Sharing the kinetic energy among the terms of the potential −2/√r + ln r

In the continuum in three dimensions, H = −∇² + V(r) (ħ = 1, mass ½), with V(r) = −2/√r + ln r. Bound the lowest level E for ℓ = 1, ℓ = 3 and ℓ = 5 by splitting H into two one-term problems. Errors, in brackets, are relative to the kinetic energy.

Bounds are rounded outwards (lower ones down, upper ones up), and the scaled levels ε are rounded down. Errors come from the printed numbers.

Give each term a share x of T = −∇². The lowest level of a sum is at least the sum of the lowest levels, which by scaling are 2^(4/3) ε/x^(1/3) for −2/√r and [ε − ½ ln(1/x)] for ln r. Each ε is the level for coefficients of unit size. It depends on λ, where the centrifugal term is (λ² − ¼)/r². Validated node counts bound ε from below. The best shares make ⟨T⟩ equal in the pieces' own ground states. Next, λ²/r² can have its own shares y, so that a piece's kinetic part is proportional to x(−d²/dr² − 1/(4r²)) + yλ²/r², and its own λ is λ√(y/x). The best y make the pieces agree on ⟨1/r²⟩ too. Moments are uncertified, as is a piece's slack, which is its energy in the true state minus its lowest level. Errors are measured from the middle of the true level's interval.

For ℓ = 1, λ = 1.5, and the true level has 0.406682 < E < 0.406683, ⟨T⟩ ≈ 0.828 and ⟨1/r²⟩ ≈ 0.253. With ε = −0.286611 and 1.64114, equal shares give −0.9099 + 1.2946, or E ≥ 0.384 (2.7%), and ⟨T⟩ ≈ 0.607 and 1.00. Shares 0.396 and 0.604 give −0.98349 + 1.38905, or E ≥ 0.4055 (0.14%), with ⟨T⟩ ≈ 0.828 and 0.828, and ⟨1/r²⟩ ≈ 0.260 and 0.249. With both kinds of share:
term | x | y | own λ | ε | level | ⟨1/r²⟩
−2/√r | 0.35 | 0.417 | 1.6373 | −0.274871 | −0.982833 | 0.253
ln r | 0.65 | 0.583 | 1.4206 | 1.60471 | 1.389319 | 0.253
This sums to E ≥ 0.40648 (0.024%), so y removes 83% of the error. The radial function r exp(−½(r/b)²) has ⟨H⟩ ≈ 2.5/b² − 1.70461/√b + 0.351578 + ln b. At b = 1.74 that is 0.8257 − 1.2923 + 0.9055, so E ≤ 0.439 (3.9%). The radial function r exp(−½(r/b)^1.4) has ⟨H⟩ ≈ 0.980303/b² − 1.3664986/√b + 0.80463 + ln b. At b = 1.09 that is 0.825101 − 1.308868 + 0.890808, so E ≤ 0.40705 (0.044%).

For ℓ = 3, λ = 3.5, and the true level has 1.4140093 < E < 1.4140094, ⟨T⟩ ≈ 0.728 and ⟨1/r²⟩ ≈ 0.0497. With ε = −0.184006 and 2.28414, equal shares give −0.5842 + 1.9376, or E ≥ 1.353 (8.4%), and ⟨T⟩ ≈ 0.389 and 1.00. Shares 0.313 and 0.687 give −0.6829001 + 2.0964295, or E ≥ 1.41352 (0.067%), with ⟨T⟩ ≈ 0.727 and 0.728, and ⟨1/r²⟩ ≈ 0.0505 and 0.0493. With both kinds of share:
term | x | y | own λ | ε | level | ⟨1/r²⟩
−2/√r | 0.26 | 0.323 | 3.9011 | −0.172947 | −0.6828027 | 0.0497
ln r | 0.74 | 0.677 | 3.3477 | 2.24732 | 2.0967675 | 0.0497
This sums to E ≥ 1.413964 (0.0062%), so y removes 91% of the error. The radial function r³ exp(−½(r/b)^1.4) has ⟨H⟩ ≈ 1.39233/b² − 1.07041/√b + 1.2721164 + ln b. At b = 1.38 that is 0.731112 − 0.911194 + 1.594200, so E ≤ 1.41412 (0.015%).

For ℓ = 5, λ = 5.5, and the true level has 1.9646411 < E < 1.9646412, ⟨T⟩ ≈ 0.684 and ⟨1/r²⟩ ≈ 0.0201. With ε = −0.141309 and 2.67263, equal shares give −0.4486 + 2.3261, or E ≥ 1.877 (13%), and ⟨T⟩ ≈ 0.299 and 1.00. Shares 0.269 and 0.731 give −0.551602 + 2.515959, or E ≥ 1.96435 (0.043%), with ⟨T⟩ ≈ 0.684 and 0.684, and ⟨1/r²⟩ ≈ 0.0203 and 0.0200. With both kinds of share:
term | x | y | own λ | ε | level | ⟨1/r²⟩
−2/√r | 0.22 | 0.275 | 6.1492 | −0.132116 | −0.5514691 | 0.0201
ln r | 0.78 | 0.725 | 5.3025 | 2.64032 | 2.5160893 | 0.0201
This sums to E ≥ 1.964620 (0.0031%), so y removes 93% of the error. The radial function r⁵ exp(−½(r/b)^1.4) has ⟨H⟩ ≈ 1.7279207/b² − 0.9269917/√b + 1.5526183 + ln b. At b = 1.59 that is 0.6834859 − 0.7351522 + 2.0163523, so E ≤ 1.964686 (0.0066%).